Ground-state energy of soft matter in 8 dimensions with the contact repulsion max(0, 1 − r/2.4)^(3/2)

Identical classical particles lie in 8 dimensions at mean density 1, with the pair energy v(r) = max(0, 1 − r/2.4)^(3/2). They may coincide. Bound e₀, the infimum of the energy per particle e over all periodic configurations, with any cell and any number of particles in it.

Bounds are rounded outwards (lower ones down, upper ones up) after allowing for numerical error, which can move even a round value. Unless stated otherwise, gaps come from the printed bounds, and shares of the gap are rounded so that they add up.

Poisson summation gives, for any smooth and rapidly falling radial h,
e = [ĥ(0) − h(0)]/2 + ½ Σ n (v − h)(r) + ½ Σ m ĥ(k),
where n is the mean number of partners at distance r, m ≥ 0 is the Bragg intensity at |k| > 0 (1 for each reciprocal vector of a lattice), and transforms use exp(−2πik·x). The first term is Cohn and Kumar's bound if h ≤ v and ĥ ≥ 0. Numerically v̂(0) = 211.3, and v̂ dips to −0.98 at k = 0.72, so h = v isn't allowed. The E₈ crystal has its first Bragg shell at 1.414, and putting that at the dip would take (1.414/0.72)⁸ = 221 particles per site.

The best trial crystal from a wider scan, and four of its rivals, with each pair on a site costing v(0) = 1. Both v and e use the unrounded r, and e covers all shells, with the tail bounded.
crystal | per site | first three r (n) on other sites | v(r) | e, at most
E₈ | 68 | 2.397 (16320), 3.389 (146880), 4.151 (4.57×10⁵) | 5.55×10⁻⁵, 0, 0 | 33.96
E₈ | 69 | 2.401 (16560), 3.395 (149040), 4.158 (4.64×10⁵) | 0, 0, 0 | 34.01
E₈ | 70 | 2.405 (16800), 3.401 (151200), 4.166 (4.70×10⁵) | 0, 0, 0 | 34.51
E₈ | 67 | 2.392 (16080), 3.383 (144720), 4.143 (4.50×10⁵) | 0.000190, 0, 0 | 34.53
E₈ | 71 | 2.409 (17040), 3.408 (153360), 4.173 (4.77×10⁵) | 0, 0, 0 | 35.01
Thick alternating slabs of two crystals do better: E₈ with 70 per site (volume 0.98 per particle, e ≤ 34.558) and E₈ with 68 per site (volume 1.01 per particle, e ≤ 33.526). The lever rule gives them 1/3 and 2/3 of the particles, so e₀ ≤ 33.87.

A certificate of degree 3. With x = 0.4πr² and y = πk²/0.4, the transform takes x, x², x³ times e⁻ˣ to 4 − y, 20 − 10y + y², 120 − 90y + 18y² − y³ times 0.4^(−4) e⁻ʸ. So
h = (0.9106 − 0.01493x + 0.1568x² − 0.02384x³) e⁻ˣ has
ĥ = 0.4^(−4) (1.12608 + 0.59253y − 0.27232y² + 0.02384y³) e⁻ʸ.
Interval arithmetic proves h ≤ v and ĥ ≥ 0. It's nearly tight at r = 0.29 (v = 0.8243, h = 0.8194), r = 2.4 (v = 0, h = −1.662×10⁻⁵) and k = 0.9 (ĥ = 0.00084). With ĥ(0) = 43.988 it gives e₀ ≥ 21.

Higher degrees, verified in the same way, with the best of five widths. Gaps are relative to the upper bound. The shells (uncertified) are the first with a weight over 0.001 in the relaxed optimum, the cheapest n, m ≥ 0 that obey Poisson's formula to that degree. No configuration need have them.
degree | x/πr² | r (n) | k (m) | lower bound | gap | seconds (for that width)
3 | 0.4 | 0.289 (53.3), 2.4 (18684) | 0.896 (328) | 21.9 | 35% | 0.02
7 | 0.4 | 0.302 (68.3), 2.399 (16920), 3.53 (274235) | 0.845 (239), 1.241 (2933) | 27.93 | 18% | 0.04
15 | 0.5 | 0.369 (76.9), 2.399 (1.62×10⁴), 3.371 (136596) | 0.828 (208), 1.187 (1701) | 29.94 | 12% | 0.05
27 | 0.8 | 0.184 (2.98), 0.367 (73.7), 2.399 (1.62×10⁴) | 0.827 (209), 1.184 (1692) | 30.08 | 11% | 0.1
41 | 0.8 | 0.187 (4.84), 0.365 (71.4), 2.399 (1.62×10⁴) | 0.828 (210), 1.184 (1708) | 30.10 | 11% | 0.2
So 30.10 ≤ e₀ ≤ 33.87.

The gap, from unrounded values, shell by shell in the best trial state (within a slab, m is multiplied by its density):
crystal, per site | shell | n or m | share of gap
E₈, 70 | r = 0 | 69 | 13.6%
E₈, 70 | r = 2.399 | 16800 | under 0.1%
E₈, 70 | k = 0.834 | 245 | 0.3%
E₈, 70 | k = 1.179 | 2204 | 0.1%
E₈, 68 | r = 0 | 67 | 26.4%
E₈, 68 | r = 2.399 | 16320 | 0.1%
E₈, 68 | k = 0.834 | 238 | 0.6%
E₈, 68 | k = 1.179 | 2139 | 0.1%
The density difference between the slabs, which is intensity near k = 0, supplies 0.1%. Farther shells supply 58.7%.

The last h also proves e₀ ≥ 30.58ρ − 0.48 at every density ρ. If no two particles are closer than r₀, h ≤ v is only needed beyond it, and degree 41 gives e ≥ 30.11 for r₀ = 0.2, e ≥ 30.14 for r₀ = 0.3 and e ≥ 36.70 for r₀ = 0.5. So no configuration that keeps all particles 0.5 apart can reach e₀.